Counting the levels of SN²²⁺ under −50/9 at R = 3

An electron in ℝ³ has H = −½Δ − 16/r_A − 7/r_B in atomic units, with A and B fixed 3 apart. How many states, not counting spin, lie below E = −50/9?

The united atom, of charge 23, has n < 69/10 there, or 1 + 4 + 9 + 16 + 25 + 36 = 91 states. The classical phase space holds 86.4. None of this is a proof.

With ξ = (r_A+r_B)/3, η = (r_B−r_A)/3 and axial angular momentum ±m, 2r_Ar_B(H + 50/9) splits into
X = −∂(ξ²−1)∂ + m²/(ξ²−1) + 25(ξ²−1) − 69ξ and Y = −∂(1−η²)∂ + m²/(1−η²) + 25(1−η²) − 27η.
Its positive prefactor keeps the number of negative directions, so each pair of eigenvalues with αᵢ + βⱼ < 0 is one level under −50/9, whose united-atom name has l = j+m and n = i+l+1. On Laguerre and Legendre series X and Y are diagonal plus squares. Dropping all squares gives αᵢ ≥ 10(2i+m+1) − m²/4 − 109.71 and βⱼ ≥ l(l+1) − 27. Keeping the squares among the first N and L coefficients raises these floors, and setting the other coefficients to zero gives ceilings. That brackets the number of levels at each m:
N | L | m=0 | m=1 | m=2 | m=3 | m=4 | m≥5 | states | time
0 | 0 | 0–53 | 0–42 | 0–30 | 0–22 | 0–15 | 0–14 | 0–299 | 4 ms
2 | 3 | 6–46 | 6–36 | 5–26 | 4–16 | 1–9 | 0–4 | 38–228 | 30 ms
3 | 5 | 14–40 | 11–29 | 8–17 | 4–7 | 2 | 0–1 | 64–152 | 40 ms
4 | 7 | 20–31 | 15–20 | 9–10 | 5–6 | 2 | 0 | 82–107 | 50 ms
5 | 9 | 21–25 | 15 | 9 | 5 | 2 | 0 | 83–87 | 60 ms
6 | 12 | 22 | 15 | 9 | 5 | 2 | 0 | 84 | 70 ms

Here are the eigenvalues, each certified to a unit in its last place, and the last β with which each α has a negative sum. All of them grow with m, so the first empty m ends the list.
m = 0: α = −68.4, −57.5, −41.3, −21.1, 2.3, 28.5, …; β = −15.4, 6.1, 23.5, 31.6, 36.6, 45.5, 56.7, 70.2, …. −68.4 pairs up to 56.7 (1sσ to 7iσ); −57.5 pairs up to 56.7 (2sσ to 8iσ); −41.3 pairs up to 36.6 (3sσ to 7gσ); −21.1 pairs up to 6.1 (4sσ, 5pσ); 2.3 pairs up to −15.4 (5sσ).
m = 1: α = −65.3, −50.7, −32.2, −10.3, 14.6, …; β = −3.7, 16.0, 30.7, 37.5, 45.8, 56.9, 70.4, …. −65.3 pairs up to 56.9 (2pπ to 7iπ); −50.7 pairs up to 45.8 (3pπ to 7hπ); −32.2 pairs up to 30.7 (4pπ to 6fπ); −10.3 pairs up to −3.7 (5pπ).
m = 2: α = −61.2, −43.9, −23.3, 0.3, …; β = 8.2, 26.0, 38.2, 46.6, 57.5, 70.9, …. −61.2 pairs up to 57.5 (3dδ to 7iδ); −43.9 pairs up to 38.2 (4dδ to 6gδ); −23.3 pairs up to 8.2 (5dδ).
m = 3: α = −56.5, −36.9, −14.4, …; β = 20.4, 36.4, 47.7, 58.5, …. −56.5 pairs up to 47.7 (4fφ to 6hφ); −36.9 pairs up to 36.4 (5fφ, 6gφ).
m = 4: α = −51.3, −29.7, …; β = 33.0, 47.6, 59.6, …. −51.3 pairs up to 47.6 (5gγ, 6hγ).
m = 5: α = −45.9, …; β = 46.2, …. No sum is negative.
That makes exactly 22 + 2×(15 + 9 + 5 + 2) = 84 states.

Phase space was 2.9% too high.

At R = 6, X's last terms become 100(ξ²−1) − 138ξ, and Y's 100(1−η²) − 54η.
m = 0: α = −125.1, −95.3, −60.3, −20.9, 22.1, 68.5, …; β = −32.4, 9.1, 46.5, 69.8, 78.9, 97.4, 104.2, 116.8, 129.9, …. −125.1 pairs up to 116.8 (1sσ to 8kσ); −95.3 pairs up to 78.9 (2sσ to 6gσ); −60.3 pairs up to 46.5 (3sσ to 5dσ); −20.9 pairs up to 9.1 (4sσ, 5pσ); 22.1 pairs up to −32.4 (5sσ).
m = 1: α = −111.6, −78.9, −41.6, −0.3, 44.4, …; β = −10.7, 28.9, 64.0, 85.3, 93.3, 107.8, 116.4, …. −111.6 pairs up to 107.8 (2pπ to 7iπ); −78.9 pairs up to 64.0 (3pπ to 5fπ); −41.6 pairs up to 28.9 (4pπ, 5dπ); −0.3 pairs up to −10.7 (5pπ).
m = 2: α = −97.7, −62.4, −23.0, 20.2, …; β = 11.1, 48.7, 81.3, 100.1, …. −97.7 pairs up to 81.3 (3dδ to 5gδ); −62.4 pairs up to 48.7 (4dδ, 5fδ); −23.0 pairs up to 11.1 (5dδ).
m = 3: α = −83.5, −45.8, −4.3, …; β = 33.0, 68.5, 98.4, …. −83.5 pairs up to 68.5 (4fφ, 5gφ); −45.8 pairs up to 33.0 (5fφ).
m = 4: α = −68.9, −29.1, …; β = 55.1, 88.3, …. −68.9 pairs up to 55.1 (5gγ).
m = 5: α = −54.2, …; β = 77.3, …. No sum is negative.
That makes exactly 19 + 2×(12 + 6 + 3 + 1) = 63 states. From R = 3, the list gains 8kσ but loses 13 levels.